Anticommutation bounds for the Kitaev model in a field on a ring of 12 with one edge capped

With Pauli matrices X, Y, Z on 13 sites, H is the sum of
3XᵢXⱼ on i–j = 1–12, 2–13, 6–7, 9–10
YᵢYⱼ on i–j = 1–13, 2–3, 4–5, 7–8, 11–12
ZᵢZⱼ on i–j = 1–2, 3–4, 5–6, 8–9, 10–11
−2Zᵢ on every site
Bound its lowest eigenvalue E₀.

Bounds, including those on the stars' eigenvalues, are rounded outwards (lower ones down, upper ones up). Percentages come from the printed bounds.

The 27 terms alone give E₀ ≥ −4×3 − 10×1 − 13×2 = −48. If strings P anticommute in pairs, (Σ cP)² = Σ c². Split H into such groups, and add up their minima:
  3X₁X₁₂ + Y₁Y₁₃ − 2Z₁ ≥ −√14
  3X₂X₁₃ + Y₂Y₃ − 2Z₂ ≥ −√14
  3X₆X₇ + Y₇Y₈ − 2Z₇ ≥ −√14
  3X₉X₁₀ − 2Z₉ ≥ −√13
  Y₄Y₅ − 2Z₄ ≥ −√5
  Y₁₁Y₁₂ − 2Z₁₁ ≥ −√5
  the 12 terms left, one by one, ≥ −19
So E₀ ≥ −3×√14 − √13 − 2×√5 − 5×1 − 7×2 ≥ −38.303.

Halving some terms between two groups does better:
  1.5X₁X₁₂ + 0.5Y₁Y₁₃ − 2Z₁ ≥ −√6.5
  1.5X₁X₁₂ + 0.5Y₁₁Y₁₂ − 2Z₁₂ ≥ −√6.5
  1.5X₂X₁₃ + 0.5Y₁Y₁₃ − 2Z₁₃ ≥ −√6.5
  1.5X₂X₁₃ + 0.5Y₂Y₃ − 2Z₂ ≥ −√6.5
  1.5X₆X₇ + 0.5Y₇Y₈ − 2Z₇ ≥ −√6.5
  1.5X₆X₇ − 2Z₆ ≥ −2.5
  1.5X₉X₁₀ − 2Z₉ ≥ −2.5
  1.5X₉X₁₀ − 2Z₁₀ ≥ −2.5
  0.5Y₂Y₃ − 2Z₃ ≥ −√4.25
  0.5Y₄Y₅ − 2Z₄ ≥ −√4.25
  0.5Y₄Y₅ − 2Z₅ ≥ −√4.25
  0.5Y₇Y₈ − 2Z₈ ≥ −√4.25
  0.5Y₁₁Y₁₂ − 2Z₁₁ ≥ −√4.25
  the 5 terms left, one by one, ≥ −5
So E₀ ≥ −5×√6.5 − 3×2.5 − 5×√4.25 − 5×1 ≥ −35.556.

Or split H into stars, each with the field on a site and half of each of its bonds. Their lowest eigenvalues are at least −2.959 for {1,2}, −2.55 for {3,4,5,7,8,11,12,13} and −2.916 for {6,9,10}, so E₀ ≥ −35.066.

From above, take a stabilizer state with Z₂ = Z₃ = Z₄ = Z₅ = Z₈ = Z₁₁ = Z₁₃ = +1 and X₁X₁₂ = X₆X₇ = X₉X₁₀ = −1. Then Z₃Z₄ = Z₃·Z₄ = +1 (frustrated). The other 16 terms average 0, as each anticommutes with one of these (X₂X₁₃ with Z₂, Y₁Y₁₃ with Z₁₃, Y₂Y₃ with Z₂, Y₄Y₅ with Z₄, Y₇Y₈ with Z₈, Y₁₁Y₁₂ with Z₁₁, Z₁Z₂ with X₁X₁₂, Z₅Z₆ with X₆X₇, …). So E₀ ≤ −3×3 − 7×2 + 1 = −22.

A Lanczos vector on 8192 states certifies E₀ ≤ −26.93665. Relative to that upper bound, the groups are 32% off, the stars 30% and the stabilizer state 18%. A moment bound minimizes ⟨H⟩ requiring only ⟨O†O⟩ ≥ 0, for O in the span of 1 and:
  the 39 single Paulis (131 moments after symmetry): E₀ ≥ −29.198, 8.4% off
  the 27 terms, knowing only which anticommute (Lovász): E₀ ≥ −34.872, 29% off
  the terms, with their true products (328 moments): E₀ ≥ −27.095, 0.59% off
  + all strings on a site or bond (1247 moments, 0.8 s): E₀ ≥ −26.9379, 0.0046% off
  + products of touching terms (1547 moments, 1 s): E₀ ≥ −26.9369, <0.001% off

Uncertified means of each type of term:
term | Lovász | last relaxation | a ground state
XX | −0.511 | −0.700 | −0.700
YY | −0.204 | −0.261 | −0.261
ZZ | −0.889 | 0.618 | 0.618
Z | 0.895 | 0.782 | 0.782